Driven two-photon Jaynes–Cummings model: fourth level of a sector

A doublet (σz = ±1, σ₊ = σ₋† = |↑⟩⟨↓|) couples to an untruncated oscillator a. In units of a's quantum,
H = a†a + σz + 0.6(a²σ₊ + a†²σ₋) + (σ₊ + σ₋).
Enclose the fourth-lowest eigenvalue E among the states that H connects to |0,↓⟩ (no quanta).

Bounds are rounded outwards (lower ones down, upper ones up). Gaps come from the printed numbers.

a²σ₊ annihilates |0,↓⟩, and σ₊ and a†²σ₋ alternately generate |0,↓⟩, |0,↑⟩, |2,↓⟩, |2,↑⟩, |4,↓⟩, …. In this chain d(n) = ⟨n|H|n⟩ and β(n) = ⟨n−1|H|n⟩², counting sites from 0.
|2j,↓⟩: d(2j) = 2j − 1, β(2j) = 0.36(2j)(2j−1).
|2j,↑⟩: d(2j+1) = 2j + 1, β(2j+1) = 1.
Thus d = −1, 1, 1, 3, 3, 5, 5, 7, … and β = 0, 1, 0.72, 1, 4.32, 1, 10.8, 1, ….

For any weight q > 0, a link can lower the energy by at most qψ(n)² + (β/q)ψ(n−1)², by a completed square. So H ≥ diag R, with R(n) = d(n) − q(n) − β(n+1)/q(n+1) and q(0) = 0. For the tail, q(2j) = 0.6(2j) and q(2j+1) = 2 give
R(2j) = 2j − 1 − 0.6(2j) − 0.5 = 0.8j − 1.5,
R(2j+1) = 2j + 1 − 2 − 0.6(2j+1) = 0.8j − 1.6.
Beyond site 12, R(n) ≥ R(13) = 3.2 ≥ x = 1.556, so there the pivots of H − x, eliminated inwards by p(n) = d(n) − x − β(n+1)/p(n+1), are at least q(n). From q(13) = 2, rounding down:
p(12): 9.444 − 1/2 → 8.944
p(11): 9.444 − 47.52/8.944 → 4.13
p(10): 7.444 − 1/4.13 → 7.201
p(9): 7.444 − 32.4/7.201 → 2.944
p(8): 5.444 − 1/2.944 → 5.104
p(7): 5.444 − 20.16/5.104 → 1.494
p(6): 3.444 − 1/1.494 → 2.774
p(5): 3.444 − 10.8/2.774 → −0.45
p(4): 1.444 + 1/0.45 → 3.666
p(3): 1.444 − 4.32/3.666 → 0.265
p(2): −0.556 − 1/0.265 → −4.33
p(1): −0.556 + 0.72/4.33 → −0.39
p(0): −2.556 + 1/0.39 → 0.008
With three negative pivots, Sylvester's law of inertia allows at most three levels below x, so E ≥ 1.556.

Cutting the chain after site 12 can only raise each level (Ritz). At x = 1.558, rounding up:
p(12): 9.442 → 9.442
p(11): 9.442 − 47.52/9.442 → 4.41
p(10): 7.442 − 1/4.41 → 7.216
p(9): 7.442 − 32.4/7.216 → 2.952
p(8): 5.442 − 1/2.952 → 5.104
p(7): 5.442 − 20.16/5.104 → 1.493
p(6): 3.442 − 1/1.493 → 2.773
p(5): 3.442 − 10.8/2.773 → −0.452
p(4): 1.442 + 1/0.452 → 3.655
p(3): 1.442 − 4.32/3.655 → 0.261
p(2): −0.558 − 1/0.261 → −4.389
p(1): −0.558 + 0.72/4.389 → −0.393
p(0): −2.558 + 1/0.393 → −0.013
Four are negative, so E < 1.558.

Likewise, with more digits and enough sites to converge, for levels 1 to 5:
level | uncoupled | lower | upper
1 | −1 | −1.4679 | −1.4678
2 | 1 | −0.0427 | −0.0426
3 | 1 | 0.8641 | 0.8642
4 | 3 | 1.5567 | 1.5568
5 | 3 | 2.1219 | 2.1220
Levels 4 and 5 stay at least 0.565 apart.

Levels 3 to 5 have the mean spacing D ≈ 0.629. Each row is a separate certificate, whose pivots keep more digits than the worked ones.
last site kept | lower (pivots) | upper (chain cut there) | gap/D | time
3 | 0.00 (tail) | 3.47 | 5.5 | 3 ms
5 | 0.80 (tail) | 2.09 | 2.1 | 3 ms
7 | 1.52 | 1.71 | 0.30 | 3 ms
10 | 1.5549 | 1.5581 | 0.0051 | 4 ms
13 | 1.556756 | 1.556791 | 5.6e-5 | 4 ms
16 | 1.556774422 | 1.556774438 | 2.5e-8 | 3 ms
(tail): set by the least R further out.

The uncertified eigenvector's largest weights are 24% on |6,↓⟩, 20% on |0,↑⟩ and 17% on |4,↑⟩, with ⟨a†a⟩ ≈ 3.97 and ⟨σz⟩ ≈ 0.192.